# What squares of pair operators can't prove: 6 electrons in 6 orbitals of the cyanate ion

The cyanate ion (CNO⁻, SMILES N#C[O-]). It lies along z. Bond lengths in Å: N–C 1.17. We keep 6 electrons in 6 localized RHF/cc-pVDZ orbitals, and freeze the other 16. Filled in the mean field: 1 = σ(N–C), 2 = px(O), 3 = py(O). Empty: 4 = πx*(N–C), 5 = πy*(N–C), 6 = σ*(N–C).

H = Σ h_pq E_pq + ½ Σ (pq|rs) (E_pq E_rs − δ_qr E_ps), where E_pq = a†_p↑ a_q↑ + a†_p↓ a_q↓. It is defined by these rounded integrals, in units of 10 millihartree, with h_pq = h_qp and (pq|rs) = (qp|rs) = (rs|pq). Any others are zero.
h11 = −295, h22 = −278, h33 = −278, h44 = −192, h55 = −192, h66 = −119, h16 = 11, h24 = −18, h35 = −18
(11|11) = 84, (11|22) = 30, (11|33) = 30, (11|44) = 55, (11|55) = 55, (11|66) = 77, (22|22) = 69, (22|33) = 63, (22|44) = 40, (22|55) = 38, (22|66) = 31, (33|33) = 69, (33|44) = 38, (33|55) = 40, (33|66) = 31, (44|44) = 53, (44|55) = 49, (44|66) = 56, (55|55) = 53, (55|66) = 56, (66|66) = 76
(14|14) = 3, (15|15) = 3, (16|16) = 15, (23|23) = 3, (24|24) = 7, (25|25) = 1, (34|34) = 1, (35|35) = 7, (45|45) = 2, (46|46) = 5, (56|56) = 5
(11|16) = 5, (11|24) = −8, (11|35) = −8, (22|16) = −4, (22|24) = 12, (22|35) = 10, (33|16) = −4, (33|24) = 10, (33|35) = 12, (44|16) = −1, (44|24) = −4, (44|35) = −3, (55|16) = −1, (55|24) = −3, (55|35) = −4, (66|16) = 5, (66|24) = −8, (66|35) = −8
(12|14) = −1, (13|15) = −1, (14|46) = −1, (15|56) = −1, (23|25) = 1, (23|34) = 1, (23|45) = 1, (24|35) = 6, (25|34) = 1, (26|46) = −1, (36|56) = −1

Proved bounds are rounded outwards, and gaps and percentages come from the printed numbers. Means, estimates and other approximate numbers below are rounded one at a time, so a list of them can miss its exact total in the last digit, and one that shows as zero may just be small.

A lower bound L on the lowest energy E of 6 electrons is proved by writing H − L as a sum of squares |A|² = A†A, plus terms that vanish for 6 electrons. Suppose that each A is a linear combination of annihilators and products of two annihilators, or is the adjoint of one. These are the D and Q conditions on the two-electron density matrix. How high can L be? It can't exceed the mean of H under any linear rule for taking means that gives 1 the mean 1, those vanishing terms the mean 0, and each such square a nonnegative mean, even if no state has those means. The aim is to build such a rule by hand, with as low an energy as possible, and then to find a square of another type that rules it out.

## How pairs couple

The mean-field determinant Φ = |222000⟩ has the energy −2·295 − 2·278 − 2·278 + 84 + 69 + 69 + 4·30 + 4·30 + 4·63 − 2·3 = −994. Let P_pp = a_p↓ a_p↑ and P_pq = a_q↓ a_p↑ + a_p↓ a_q↑ remove singlet pairs, and let R_pq = (√2 a_q↑ a_p↑, a_q↓ a_p↑ + a_q↑ a_p↓, √2 a_q↓ a_p↓) remove a triplet pair. Write P12 for P_pq with p = 1 and q = 2, and so on. Each of these operators with p ≠ q is √2 times a normalized one.

H moves a normalized pair from the filled orbitals i, j to the empty orbitals a, b with the amplitude (ia|jb) + (ib|ja) for a singlet and (ia|jb) − (ib|ja) for a triplet, except that each doubly occupied orbital brings a factor 1/√2. Where that factor occurs once, we use 0.7, which keeps the numbers rational and just shrinks that excitation by 1%.

| singlet from | to 44 | to 45 | to 46 | to 55 | to 56 | to 66 |
| --- | --- | --- | --- | --- | --- | --- |
| 11 | 3 | 0 | 0 | 3 | 0 | 15 |
| 12 | 0 | 0 | 0 | 0 | 0 | 0 |
| 13 | 0 | 0 | 0 | 0 | 0 | 0 |
| 22 | 7 | 0 | 0 | 1 | 0 | 0 |
| 23 | 0 | 7 | 0 | 0 | 0 | 0 |
| 33 | 1 | 0 | 0 | 7 | 0 | 0 |

| triplet from | to 45 | to 46 | to 56 |
| --- | --- | --- | --- |
| 12 | 0 | 0 | 0 |
| 13 | 0 | 0 | 0 |
| 23 | 5 | 0 | 0 |

## A density matrix that no state has

In a real state, each excitation with the amplitude t has to be paid for with a probability t² of being excited. But pair operators can't tell whether several excitations share the same probability. Choose some filled orbitals and as many empty ones, and let Ω be Φ with all the electrons of the first moved into the second. Match the pairs in the first set one-to-one with those in the second, singlets with singlets and triplets with triplets, and let χ be the sum of those pair excitations of Φ, each with the sign that lowers the energy. Then take means with
ρ = (|Φ⟩⟨Φ| + t |χ⟩⟨Φ| + t |Φ⟩⟨χ| + t² |Ω⟩⟨Ω|)/(1 + t²).
With two or more orbitals in each set, this isn't a positive operator. But if A removes two electrons, with the vectors of coefficients x on the chosen filled pairs and y on the chosen empty ones, then |AΦ| ≥ |x|, |AΩ| ≥ |y| and |⟨Aχ|AΦ⟩| ≤ |x||y|. So the mean of |A|² is at least (|x| − t|y|)²/(1 + t²) ≥ 0. The same holds if A adds two, with x and y exchanged, and operators that add or remove one electron don't see χ at all. With v = −⟨χ|H|Φ⟩, which is the sum of the sizes of the matched amplitudes with each triplet counted three times, and Δ for the energy of Ω above Φ, the mean of H lies (2tv − t²Δ)/(1 + t²) below that in Φ. The best t makes this √(Δ²/4 + v²) − Δ/2. Of the choices that empty just one orbital, the table has only the main ones.

| emptied | filled | v for the best matching | Δ | lowering |
| --- | --- | --- | --- | --- |
| 1 | 6 | 15 | 352 | 0.64 |
| 2 | 4 | 7 | 154 | 0.32 |
| 3 | 5 | 7 | 154 | 0.32 |
| 12 | 45 | 3 + 7 = 10 | 333 | 0.30 |
| 12 | 46 | 15 + 7 = 22 | 502 | 0.96 |
| 12 | 56 | 15 + 1 = 16 | 498 | 0.51 |
| 13 | 45 | 3 + 7 = 10 | 333 | 0.30 |
| 13 | 46 | 15 + 1 = 16 | 498 | 0.51 |
| 13 | 56 | 15 + 7 = 22 | 502 | 0.96 |
| 23 | 45 | 7 + 7 + 7 + 3·5 = 36 | 446 | 2.89 |
| 23 | 46 | 7 | 701 | 0.07 |
| 23 | 56 | 7 | 701 | 0.07 |
| 123 | 456 | 15 + 7 + 7 + 7 + 3·5 = 51 | 790 | 3.28 |

The best choice has Ω = |000222⟩ and
χ = (−P66†P11 − P44†P22 − 0.5 P45†P23 − P55†P33 − 0.5 R45†·R23) Φ.
The best t is the unrounded lowering divided by v, so take t = 0.064. The mean of H is then −994 − 3.29216/1.004096 ≤ −997.27, and no proof from these squares can give a higher L.

For comparison, diagonalizing gives E ≈ −996.14, and solving the semidefinite program shows that the best such proof gives L ≈ −999.60 (both computed, not proved). So the true correlation energy is about 2.14, these squares allow 5.60, and ρ accounts for 33% of the difference.

## Looking for a square that it makes negative

The flaw in ρ is that one rare event, Ω, supports many excitations at once. An operator that undoes one electron's excitation can see that, because it meets every pair excitation that this electron is part of. So try squares of A + Σ c B, where A is E_ia, or the spin vector S_ia = ½ a_i† σ a_a with σ the Pauli matrices, and each B is an excitation E_bj or S_bj. Here i and j are among the orbitals that Ω empties, and a and b among those that it fills. Leaving out the factor 1/(1 + t²), the mean of |E_ia|² is 2t², from Ω, that of |E_bj|² is 2, from Φ, and that of E_ia†E_bj is t m, where m = ⟨χ|E_ai E_bj|Φ⟩. Different B have no cross terms. The best coefficients are therefore c = −t m/2, and leave (2 − Σ m²/2) t². For spin vectors, with m = ⟨χ|S_ai·S_bj|Φ⟩, each 2 becomes 1.5.

| A | m | lowest mean, divided by t² |
| --- | --- | --- |
| E14 | none | 2.00 |
| E15 | none | 2.00 |
| E24 | −2 with E42, −4 with E53 | −8.00 |
| E26 | none | 2.00 |
| E35 | −4 with E42, −2 with E53 | −8.00 |
| E36 | none | 2.00 |
| S14 | none | 1.50 |
| S15 | none | 1.50 |
| S26 | none | 1.50 |
| S36 | none | 1.50 |

The lowest mean is exactly zero for the other choices of A, which are E16, E25, E34, S16, S24, S25, S34 and S35.

So ρ fails the G condition. Take the square |E24 + 0.06 E42 + 0.13 E53|². Its values in Φ, between Φ and χ, and in Ω are 0.041, −0.64 and 2, so its mean is
(0.041 − 1.28 t + 2 t²)/(1 + t²) ≈ −0.033.
A square can't have a negative mean in any state, so no state, pure or mixed, has the one- and two-electron density matrices of ρ.

## What such squares add to the proof

A square can raise L only if it is negative under every rule that reaches L, and it stays useful in a tight proof only if it is nearly zero in the true ground state. These can pull apart, so beside each of the most negative ones, up to five in all, try the same operators with the coefficients that make it smallest in the ground state. The last column is the rise in the best L when that one square is allowed too (computed, not proved).

| operator to square | mean with ρ | mean in the ground state | rise in L |
| --- | --- | --- | --- |
| E24 + 0.06 E42 + 0.13 E53 | −0.033 | 0.010 | 0.83 |
| E24 + 0.04 E42 + 0.07 E53 | −0.025 | 0.001 | 0.66 |
| E35 + 0.13 E42 + 0.06 E53 | −0.033 | 0.010 | 0.83 |
| E35 + 0.07 E42 + 0.04 E53 | −0.025 | 0.001 | 0.66 |

## Result

It is proved that squares of pair operators alone can't give a bound above −997.27 for this Hamiltonian, which is about 11 millihartree below the computed E. With all the squares in the last table they would give about −998.54, and with every square of a one-electron operator (the full G condition) about −996.18.

# The same method for one C–N σ bond and two C–O π bonds of the cyanate ion with its N–C bond stretched to 1.85 Å

The cyanate ion (CNO⁻, SMILES N#C[O-]), with its N–C bond stretched from 1.17 to 1.85 Å. It lies along z. Bond lengths in Å: C–O 1.21. We keep 6 electrons in 6 localized RHF/cc-pVDZ orbitals, and freeze the other 16. Filled in the mean field: 1 = σ(N–C), 2 = πx(C–O), 3 = πy(C–O). Empty: 4 = πx*(C–O), 5 = πy*(C–O), 6 = σ*(N–C).

H = Σ h_pq E_pq + ½ Σ (pq|rs) (E_pq E_rs − δ_qr E_ps), where E_pq = a†_p↑ a_q↑ + a†_p↓ a_q↓. It is defined by these rounded integrals, in units of 10 millihartree, with h_pq = h_qp and (pq|rs) = (qp|rs) = (rs|pq). Any others are zero.
h11 = −235, h22 = −285, h33 = −285, h44 = −217, h55 = −217, h66 = −111, h16 = 29, h24 = 17, h35 = 17
(11|11) = 62, (11|22) = 34, (11|33) = 34, (11|44) = 49, (11|55) = 49, (11|66) = 44, (22|22) = 65, (22|33) = 60, (22|44) = 46, (22|55) = 43, (22|66) = 22, (33|33) = 65, (33|44) = 43, (33|55) = 46, (33|66) = 22, (44|44) = 52, (44|55) = 48, (44|66) = 35, (55|55) = 52, (55|66) = 35, (66|66) = 70
(12|12) = 1, (13|13) = 1, (14|14) = 7, (15|15) = 7, (16|16) = 8, (23|23) = 3, (24|24) = 11, (25|25) = 1, (34|34) = 1, (35|35) = 11, (45|45) = 2, (46|46) = 2, (56|56) = 2
(11|16) = −8, (11|24) = 9, (11|35) = 9, (22|16) = −6, (22|24) = −12, (22|35) = −10, (33|16) = −6, (33|24) = −10, (33|35) = −12, (44|16) = −7, (44|24) = 3, (44|35) = 2, (55|16) = −7, (55|24) = 2, (55|35) = 3, (66|16) = 10, (66|24) = 5, (66|35) = 5
(12|14) = 3, (12|46) = −1, (13|15) = 3, (13|56) = −1, (14|26) = −1, (14|46) = −3, (15|36) = −1, (15|56) = −3, (16|24) = −2, (16|35) = −2, (23|25) = −1, (23|34) = −1, (23|45) = 1, (24|35) = 9, (25|34) = 1

A lower bound L on the lowest energy E of 6 electrons is proved by writing H − L as a sum of squares |A|² = A†A, plus terms that vanish for 6 electrons. Suppose that each A is a linear combination of annihilators and products of two annihilators, or is the adjoint of one.

## How pairs couple

The mean-field determinant Φ = |222000⟩ has the energy −2·235 − 2·285 − 2·285 + 62 + 65 + 65 + 4·34 + 4·34 + 4·60 − 2·1 − 2·1 − 2·3 = −916.

| singlet from | to 44 | to 45 | to 46 | to 55 | to 56 | to 66 |
| --- | --- | --- | --- | --- | --- | --- |
| 11 | 7 | 0 | 0 | 7 | 0 | 8 |
| 12 | 0 | 0 | −3 | 0 | 0 | 0 |
| 13 | 0 | 0 | 0 | 0 | −3 | 0 |
| 22 | 11 | 0 | 0 | 1 | 0 | 0 |
| 23 | 0 | 10 | 0 | 0 | 0 | 0 |
| 33 | 1 | 0 | 0 | 11 | 0 | 0 |

| triplet from | to 45 | to 46 | to 56 |
| --- | --- | --- | --- |
| 12 | 0 | 1 | 0 |
| 13 | 0 | 0 | 1 |
| 23 | 8 | 0 | 0 |

## A density matrix that no state has

Of the choices that empty just one orbital, the table has only the main ones.

| emptied | filled | v for the best matching | Δ | lowering |
| --- | --- | --- | --- | --- |
| 1 | 4 | 7 | 90 | 0.54 |
| 1 | 5 | 7 | 90 | 0.54 |
| 1 | 6 | 8 | 164 | 0.39 |
| 2 | 4 | 11 | 107 | 1.12 |
| 3 | 5 | 11 | 107 | 1.12 |
| 12 | 45 | 7 + 11 = 18 | 167 | 1.92 |
| 12 | 46 | 8 + 3 + 11 + 3·1 = 25 | 271 | 2.29 |
| 12 | 56 | 8 + 1 = 9 | 263 | 0.31 |
| 13 | 45 | 7 + 11 = 18 | 167 | 1.92 |
| 13 | 46 | 8 + 1 = 9 | 263 | 0.31 |
| 13 | 56 | 8 + 3 + 11 + 3·1 = 25 | 271 | 2.29 |
| 23 | 45 | 11 + 10 + 11 + 3·8 = 56 | 296 | 10.24 |
| 23 | 46 | 11 | 452 | 0.27 |
| 23 | 56 | 11 | 452 | 0.27 |
| 123 | 456 | 8 + 3 + 3 + 11 + 10 + 11 + 3·1 + 3·1 + 3·8 = 76 | 460 | 12.23 |

The best choice has Ω = |000222⟩ and
χ = (−P66†P11 + 0.5 P46†P12 + 0.5 P56†P13 − P44†P22 − 0.5 P45†P23 − P55†P33 − 0.5 R46†·R12 − 0.5 R56†·R13 − 0.5 R45†·R23) Φ.
The best t is the unrounded lowering divided by v, so take t = 0.16. The mean of H is then −916 − 12.544/1.0256 ≤ −928.23, and no proof from these squares can give a higher L.

For comparison, diagonalizing gives E ≈ −922.26, and solving the semidefinite program shows that the best such proof gives L ≈ −934.46 (both computed, not proved). So the true correlation energy is about 6.26, these squares allow 18.46, and ρ accounts for 49% of the difference.

## Looking for a square that it makes negative

| A | m | lowest mean, divided by t² |
| --- | --- | --- |
| E16 | −2 with E61, 4 with E42, 4 with E53 | −16.00 |
| E24 | 4 with E61, −2 with E42, −4 with E53 | −16.00 |
| E35 | 4 with E61, −4 with E42, −2 with E53 | −16.00 |

The lowest mean is exactly zero for the other choices of A, which are E14, E15, E25, E26, E34, E36, S14, S15, S16, S24, S25, S26, S34, S35 and S36.

So ρ fails the G condition. Take the square |E16 + 0.16 E61 − 0.32 E42 − 0.32 E53|². Its values in Φ, between Φ and χ, and in Ω are 0.4608, −2.88 and 2, so its mean is
(0.4608 − 5.76 t + 2 t²)/(1 + t²) ≈ −0.40.
A square can't have a negative mean in any state, so no state, pure or mixed, has the one- and two-electron density matrices of ρ.

## What such squares add to the proof

The last column is the rise in the best L when that one square is allowed too (computed, not proved).

| operator to square | mean with ρ | mean in the ground state | rise in L |
| --- | --- | --- | --- |
| E16 + 0.16 E61 − 0.32 E42 − 0.32 E53 | −0.399 | 0.398 | 0.12 |
| E16 + 0.06 E61 − 0.02 E42 − 0.02 E53 | −0.029 | 0.011 | 0.00 |
| E24 − 0.32 E61 + 0.16 E42 + 0.32 E53 | −0.399 | 0.276 | 1.13 |
| E24 − 0.02 E61 + 0.09 E42 + 0.13 E53 | −0.144 | 0.011 | 1.01 |
| E35 − 0.32 E61 + 0.32 E42 + 0.16 E53 | −0.399 | 0.276 | 1.13 |
| E35 − 0.02 E61 + 0.13 E42 + 0.09 E53 | −0.144 | 0.011 | 1.01 |

## Result

It is proved that squares of pair operators alone can't give a bound above −928.23 for this Hamiltonian, which is about 60 millihartree below the computed E. With all the squares in the last table they would give about −931.68, and with every square of a one-electron operator (the full G condition) about −922.75.

# The same method for 6 electrons in 6 orbitals of the cyanate ion with its N–C bond stretched to 2.60 Å

The cyanate ion (CNO⁻, SMILES N#C[O-]), with its N–C bond stretched from 1.17 to 2.60 Å. It lies along z. Bond lengths in Å: C–O 1.21. We keep 6 electrons in 6 localized RHF/cc-pVDZ orbitals, and freeze the other 16. Filled in the mean field: 1 = sp(C), 2 = πx(C–O), 3 = πy(C–O). Empty: 4 = πx*(C–O), 5 = πy*(C–O), 6 = pz(N).

H = Σ h_pq E_pq + ½ Σ (pq|rs) (E_pq E_rs − δ_qr E_ps), where E_pq = a†_p↑ a_q↑ + a†_p↓ a_q↓. It is defined by these rounded integrals, in units of 10 millihartree, with h_pq = h_qp and (pq|rs) = (qp|rs) = (rs|pq). Any others are zero.
h11 = −246, h22 = −292, h33 = −292, h44 = −237, h55 = −237, h66 = −58, h16 = 12, h24 = 15, h35 = 15
(11|11) = 65, (11|22) = 36, (11|33) = 36, (11|44) = 52, (11|55) = 52, (11|66) = 25, (22|22) = 64, (22|33) = 59, (22|44) = 49, (22|55) = 46, (22|66) = 15, (33|33) = 64, (33|44) = 46, (33|55) = 49, (33|66) = 15, (44|44) = 55, (44|55) = 51, (44|66) = 21, (55|55) = 55, (55|66) = 21, (66|66) = 73
(12|12) = 2, (13|13) = 2, (14|14) = 8, (15|15) = 8, (16|16) = 1, (23|23) = 3, (24|24) = 12, (25|25) = 1, (34|34) = 1, (35|35) = 12, (45|45) = 2
(11|16) = −4, (11|24) = 10, (11|35) = 10, (22|16) = −2, (22|24) = −12, (22|35) = −10, (33|16) = −2, (33|24) = −10, (33|35) = −12, (44|16) = −3, (44|24) = 3, (44|35) = 2, (55|16) = −3, (55|24) = 2, (55|35) = 3, (66|16) = 3, (66|24) = 3, (66|35) = 3
(12|14) = 3, (13|15) = 3, (14|46) = −1, (15|56) = −1, (16|24) = −1, (16|35) = −1, (23|25) = −1, (23|34) = −1, (23|45) = 1, (24|35) = 10, (25|34) = 1

A lower bound L on the lowest energy E of 6 electrons is proved by writing H − L as a sum of squares |A|² = A†A, plus terms that vanish for 6 electrons. Suppose that each A is a linear combination of annihilators and products of two annihilators, or is the adjoint of one.

## How pairs couple

The mean-field determinant Φ = |222000⟩ has the energy −2·246 − 2·292 − 2·292 + 65 + 64 + 64 + 4·36 + 4·36 + 4·59 − 2·2 − 2·2 − 2·3 = −957.

| singlet from | to 44 | to 45 | to 46 | to 55 | to 56 | to 66 |
| --- | --- | --- | --- | --- | --- | --- |
| 11 | 8 | 0 | 0 | 8 | 0 | 1 |
| 12 | 0 | 0 | −1 | 0 | 0 | 0 |
| 13 | 0 | 0 | 0 | 0 | −1 | 0 |
| 22 | 12 | 0 | 0 | 1 | 0 | 0 |
| 23 | 0 | 11 | 0 | 0 | 0 | 0 |
| 33 | 1 | 0 | 0 | 12 | 0 | 0 |

| triplet from | to 45 | to 46 | to 56 |
| --- | --- | --- | --- |
| 12 | 0 | 1 | 0 |
| 13 | 0 | 0 | 1 |
| 23 | 9 | 0 | 0 |

## A density matrix that no state has

Of the choices that empty just one orbital, the table has only the main ones.

| emptied | filled | v for the best matching | Δ | lowering |
| --- | --- | --- | --- | --- |
| 1 | 4 | 8 | 82 | 0.77 |
| 1 | 5 | 8 | 82 | 0.77 |
| 2 | 4 | 12 | 105 | 1.35 |
| 3 | 5 | 12 | 105 | 1.35 |
| 12 | 45 | 8 + 12 = 20 | 153 | 2.57 |
| 12 | 46 | 1 + 1 + 12 + 3·1 = 17 | 301 | 0.96 |
| 12 | 56 | 8 | 291 | 0.22 |
| 13 | 45 | 8 + 12 = 20 | 153 | 2.57 |
| 13 | 46 | 8 | 291 | 0.22 |
| 13 | 56 | 1 + 1 + 12 + 3·1 = 17 | 301 | 0.96 |
| 23 | 45 | 12 + 11 + 12 + 3·9 = 62 | 276 | 13.29 |
| 23 | 46 | 12 | 442 | 0.33 |
| 23 | 56 | 12 | 442 | 0.33 |
| 123 | 456 | 1 + 1 + 1 + 12 + 11 + 12 + 3·1 + 3·1 + 3·9 = 71 | 444 | 11.08 |

The best choice has Ω = |200220⟩ and
χ = (−P44†P22 − 0.5 P45†P23 − P55†P33 − 0.5 R45†·R23) Φ.
The best t is the unrounded lowering divided by v, so take t = 0.21. The mean of H is then −957 − 13.8684/1.0441 ≤ −970.28, and no proof from these squares can give a higher L.

For comparison, diagonalizing gives E ≈ −963.63, and solving the semidefinite program shows that the best such proof gives L ≈ −976.97 (both computed, not proved). So the true correlation energy is about 6.63, these squares allow 19.97, and ρ accounts for 50% of the difference.

## Looking for a square that it makes negative

| A | m | lowest mean, divided by t² |
| --- | --- | --- |
| E24 | −2 with E42, −4 with E53 | −8.00 |
| E35 | −4 with E42, −2 with E53 | −8.00 |

The lowest mean is exactly zero for the other choices of A, which are E25, E34, S24, S25, S34 and S35.

So ρ fails the G condition. Take the square |E24 + 0.21 E42 + 0.42 E53|². Its values in Φ, between Φ and χ, and in Ω are 0.441, −2.1 and 2, so its mean is
(0.441 − 4.2 t + 2 t²)/(1 + t²) ≈ −0.34.
A square can't have a negative mean in any state, so no state, pure or mixed, has the one- and two-electron density matrices of ρ.

## What such squares add to the proof

The last column is the rise in the best L when that one square is allowed too (computed, not proved).

| operator to square | mean with ρ | mean in the ground state | rise in L |
| --- | --- | --- | --- |
| E24 + 0.21 E42 + 0.42 E53 | −0.338 | 0.201 | 3.26 |
| E24 + 0.09 E42 + 0.14 E53 | −0.160 | 0.012 | 0.98 |
| E35 + 0.42 E42 + 0.21 E53 | −0.338 | 0.201 | 3.26 |
| E35 + 0.14 E42 + 0.09 E53 | −0.160 | 0.012 | 0.98 |

## Result

It is proved that squares of pair operators alone can't give a bound above −970.28 for this Hamiltonian, which is about 67 millihartree below the computed E. With all the squares in the last table they would give about −972.85, and with every square of a one-electron operator (the full G condition) about −963.95.